Quantum Max Cut on an open chain of 14, with weights

On 14 qubits, hᵢⱼ = (1 − SWAPᵢⱼ)/2 projects on a singlet. Bound the top eigenvalue λ of Σ w hᵢⱼ over the 13 edges:
w = 3 on 2–3, 3–4, 4–5, 6–7, 7–8
w = 2 on 8–9, 11–12, 12–13
w = 1 on 1–2, 5–6, 9–10, 10–11, 13–14

Bounds are rounded outwards (lower ones down, upper ones up). Percentages come from the printed bounds, and the share of λ that the matching achieves is rounded down.

Any state's score bounds λ from below. A maximum cut, {1,3,5,7,9,11,13} | {2,4,6,8,10,12,14}, takes every edge, and scores 26/2 as a product state. Singlets on the matching 2–3, 4–5, 6–7, 8–9, 10–11, 12–13 leave 1/4 on the other edges, and score 14 + 12/4 = 17.

From above, a star of d edges has Σh ≤ (d+1)/2, so the positive parts of 2⟨h⟩ − 1 form a fractional matching. Its dual, yᵢ + yⱼ ≥ w with y = 3 on {2,4}, 2 on {7} and 1 on {6,8,9,11,12,13} (0 elsewhere), gives λ ≤ (26 + 14)/2 = 20.

Squares of Hermitian operators are nonnegative, and expand by h² = h and {hᵢⱼ, hᵢₖ} = (hᵢⱼ + hᵢₖ − hⱼₖ)/2.
  (3 − 2(h₁,₂ + h₂,₃))² = 9 − 6(h₁,₂ + h₂,₃) − 2h₁,₃, weight 2
  (4 − 3h₂,₃ − 2h₃,₄)² = 16 − 12h₂,₃ − 9h₃,₄ − 3h₂,₄, weight 2
  (4 − 2h₃,₄ − 3h₄,₅)² = 16 − 9h₃,₄ − 12h₄,₅ − 3h₃,₅, weight 2
  (3 − 2(h₄,₅ + h₅,₆))² = 9 − 6(h₄,₅ + h₅,₆) − 2h₄,₆, weight 2
  (4 − 3h₆,₇ − 2h₇,₈)² = 16 − 12h₆,₇ − 9h₇,₈ − 3h₆,₈, weight 3
  (4 − 2h₇,₈ − 3h₈,₉)² = 16 − 9h₇,₈ − 12h₈,₉ − 3h₇,₉, weight 1
  (3 − 2(h₈,₉ + h₉,₁₀))² = 9 − 6(h₈,₉ + h₉,₁₀) − 2h₈,₁₀, weight 2
  (3 − 2(h₁₀,₁₁ + h₁₁,₁₂))² = 9 − 6(h₁₀,₁₁ + h₁₁,₁₂) − 2h₁₀,₁₂, weight 2
  (3 − 2(h₁₁,₁₂ + h₁₂,₁₃))² = 9 − 6(h₁₁,₁₂ + h₁₂,₁₃) − 2h₁₁,₁₃, weight 2
  (3 − 2(h₁₂,₁₃ + h₁₃,₁₄))² = 9 − 6(h₁₂,₁₃ + h₁₃,₁₄) − 2h₁₂,₁₄, weight 2
The weighted sum is ≥ 0, with constant 2×9 + 2×16 + 2×16 + 2×9 + 3×16 + 16 + 2×9 + 2×9 + 2×9 + 2×9 = 236. Dropping non-edges, each coefficient of −h should reach 12w:
  1–2: 2×6 = 12
  2–3: 2×6 + 2×12 = 36
  3–4: 2×2×9 = 36
  4–5: 2×12 + 2×6 = 36
  5–6: 2×6 = 12
  6–7: 3×12 = 36
  7–8: 3×9 + 9 = 36
  8–9: 12 + 2×6 = 24
  9–10: 2×6 = 12
  10–11: 2×6 = 12
  11–12: 2×2×6 = 24
  12–13: 2×2×6 = 24
  13–14: 2×6 = 12
So λ ≤ 236/12 < 19.6667.

Diagonalization certifies 18.6252 ≤ λ ≤ 18.6253. Measured from the lower end, the stars are 7.4% off and these squares 5.6%. At level k of a hierarchy, a semidefinite program finds the best sum of squares of degree-k polynomials in Paulis or swaps:
  Pauli level 1 (91 moments): λ ≤ 26.0001, 40% off
  swap level 1 (3094 moments, 6 s): λ ≤ 18.7588, 0.72% off
  Pauli level 2 (3094 moments, 9 s): λ ≤ 18.6317, 0.035% off

Uncertified ⟨h⟩ at swap level 1 (in brackets, the top eigenstate): 0.54 (0.50) on 1–2, 0.86 (0.87) on 2–3, 0.56 (0.54) on 3–4, 0.87 (0.89) on 4–5, 0.49 (0.39) on 5–6, 0.84 (0.85) on 6–7, 0.62 (0.61) on 7–8, 0.79 (0.80) on 8–9, 0.63 (0.56) on 9–10, 0.68 (0.62) on 10–11, 0.74 (0.76) on 11–12, 0.70 (0.68) on 12–13, 0.74 (0.77) on 13–14. The relaxation puts 12.015 on the 36 pairs within {1…9}, where a total spin ≥ 1/2 allows (9 − 1)(9 + 3)/8 = 12. That constraint alone gains almost nothing.

By the printed squares alone, the matching achieves 17/19.6667 ≥ 86.4% of λ.